The order of the levels of a spiked oscillator

In the continuum in three dimensions, H = −∇² + V(r) (ħ = 1, mass ½), with V(r) = r² + 10/r⁴. A level's label starts with its number of radial nodes plus one. In what order do the lowest levels come, and how short a proof does each step have?

Bounds are rounded outwards (lower ones down, upper ones up), and each staircase's heights away from the curve that it bounds, sometimes with an extra margin. Gaps between levels come from the printed numbers.

At a fixed energy ε, the reduced radial function obeys w″ = Qw, with Q = ℓ(ℓ + 1)/r² + (V − ε). By Sturm's theorem its zeros count the sector's levels below ε, and raising Q can only remove zeros. So a staircase above Q can prove that one level is below ε, and a staircase below Q that the next is above. The table lists consecutive levels from a validated integration, with the running number of states, not counting spin. It then gives the uncertified kinetic energy, the gap to the next level, between the middles of their intervals and relative to the lower one's kinetic energy, a separating ε, and the fewest steps found for the two staircases, with at most 60 each and round radii.

level | E between | states | ⟨T⟩ | gap | ε | steps
1s | 6.606 and 6.607 | 1 | 1.30 | 47% | 6.9 | 25 + 15
1p | 7.223 and 7.224 | 4 | 1.86 | 61% | 7.8 | 14 + 8
1d | 8.352 and 8.353 | 9 | 2.80 | 53% | 9.1 | 11 + 5
1f | 9.839 and 9.840 | 16 | 3.92 | 33% | 10.5 | 12 + 15
2s | 11.137 and 11.138 | 17 | 3.46 | 12% | 11.42 | 45 + 41
1g | 11.544 and 11.545 | 26 | 5.06 | 2.6% | – | none found
2p | 11.677 and 11.678 | 29 | 3.93 | 26% | 12.2 | 24 + 20
2d | 12.691 and 12.692 | 34 | 4.78 | 14% | 13 | 40 + 11
1h | 13.371 and 13.372 | 45 | 6.17 | – | – | –

Two of these pairs of staircases are written out below. On a step of height ±k², let a be k times its length. Then y = w′/w becomes k(y + k tanh a)/(k + y tanh a) for +k², and k(y − k tan a)/(k + y tan a) for −k². w starts at zero, and the last step adds a zero if it's entered with y < −k. A wall is an infinitely high step, which starts w at zero or ends the count. Each row gives the radius where a step ends, its height (proved in interval arithmetic), a, the new y and the zeros so far. The proof itself uses unrounded a and y.

For 1p < 7.8, Q = 10/r⁴ + 2/r² − 7.8 + r², and a staircase above Q must give at least one zero:
r | height | a | y | zeros
0.7 | wall | – | ∞ | 0
0.9 | 38.43 | 1.240 | 7.333 | 0
1.05 | 10.73 | 0.4914 | 4.370 | 0
1.2 | 3.35 | 0.2745 | 2.964 | 0
1.35 | −0.14 | 0.05612 | 2.037 | 0
1.5 | −1.86 | 0.2046 | 1.339 | 0
2 | −2.67 | 0.8170 | −0.2145 | 0
2.2 | −2.11 | 0.2905 | −0.6788 | 0
2.35 | −1.58 | 0.1885 | −1.024 | 0
2.55 | −0.75 | 0.1732 | −1.482 | 0
2.8 | 0.46 | 0.1696 | −2.162 | 0
3.1 | 2.13 | 0.4378 | −4.004 | 0
4 | 8.37 | 2.604 | 3.097 | 1
∞ | wall | – | – | 1

For 1d > 7.8, Q = 10/r⁴ + 6/r² − 7.8 + r², and a staircase below Q must give no zeros:
r | height | a | y | zeros
0.96 | 11.4 | 3.241 | 3.387 | 0
1.2 | 2.62 | 0.3885 | 2.246 | 0
1.45 | −0.59 | 0.1920 | 1.337 | 0
2.3 | −1.78 | 1.134 | −0.4834 | 0
2.55 | −1.02 | 0.2525 | −0.8488 | 0
2.85 | −0.14 | 0.1122 | −1.197 | 0
3.4 | 1.21 | 0.6050 | −1.463 | 0
∞ | 4.35 | – | k ≈ 2.086 | 0

For 1f < 10.5, Q = 10/r⁴ + 12/r² − 10.5 + r², and a staircase above Q must give at least one zero:
r | height | a | y | zeros
0.91 | wall | – | ∞ | 0
1.2 | 19.41 | 1.278 | 5.148 | 0
1.4 | 4.1 | 0.4050 | 2.998 | 0
1.6 | 0.19 | 0.08718 | 1.900 | 0
1.8 | −1.72 | 0.2623 | 1.114 | 0
2.3 | −2.58 | 0.8031 | −0.3200 | 0
2.5 | −2.07 | 0.2877 | −0.7984 | 0
2.7 | −1.37 | 0.2341 | −1.287 | 0
2.95 | −0.28 | 0.1323 | −2.007 | 0
3.3 | 1.58 | 0.4399 | −4.375 | 0
4.2 | 7.86 | 2.523 | 2.973 | 1
∞ | wall | – | – | 1

For 2s > 10.5, Q = 10/r⁴ − 10.5 + r², and a staircase below Q must give at most one zero:
r | height | a | y | zeros
0.72 | 27.22 | 3.756 | 5.223 | 0
0.87 | 7.71 | 0.4165 | 3.628 | 0
0.99 | 0.89 | 0.1132 | 2.605 | 0
1.1 | −2.47 | 0.1729 | 1.807 | 0
1.2 | −4.24 | 0.2059 | 1.164 | 0
1.35 | −5.67 | 0.3572 | 0.2329 | 0
2.25 | −6.43 | 2.282 | 3.554 | 1
2.5 | −5.05 | 0.5618 | 1.072 | 1
2.7 | −4 | 0.4000 | 0.1846 | 1
2.85 | −3.03 | 0.2611 | −0.2728 | 1
3 | −2.23 | 0.2240 | −0.6397 | 1
3.2 | −1.38 | 0.2349 | −1.059 | 1
3.4 | −0.17 | 0.08246 | −1.387 | 1
3.7 | 1.13 | 0.3189 | −1.774 | 1
∞ | 3.24 | – | k ≈ 1.800 | 1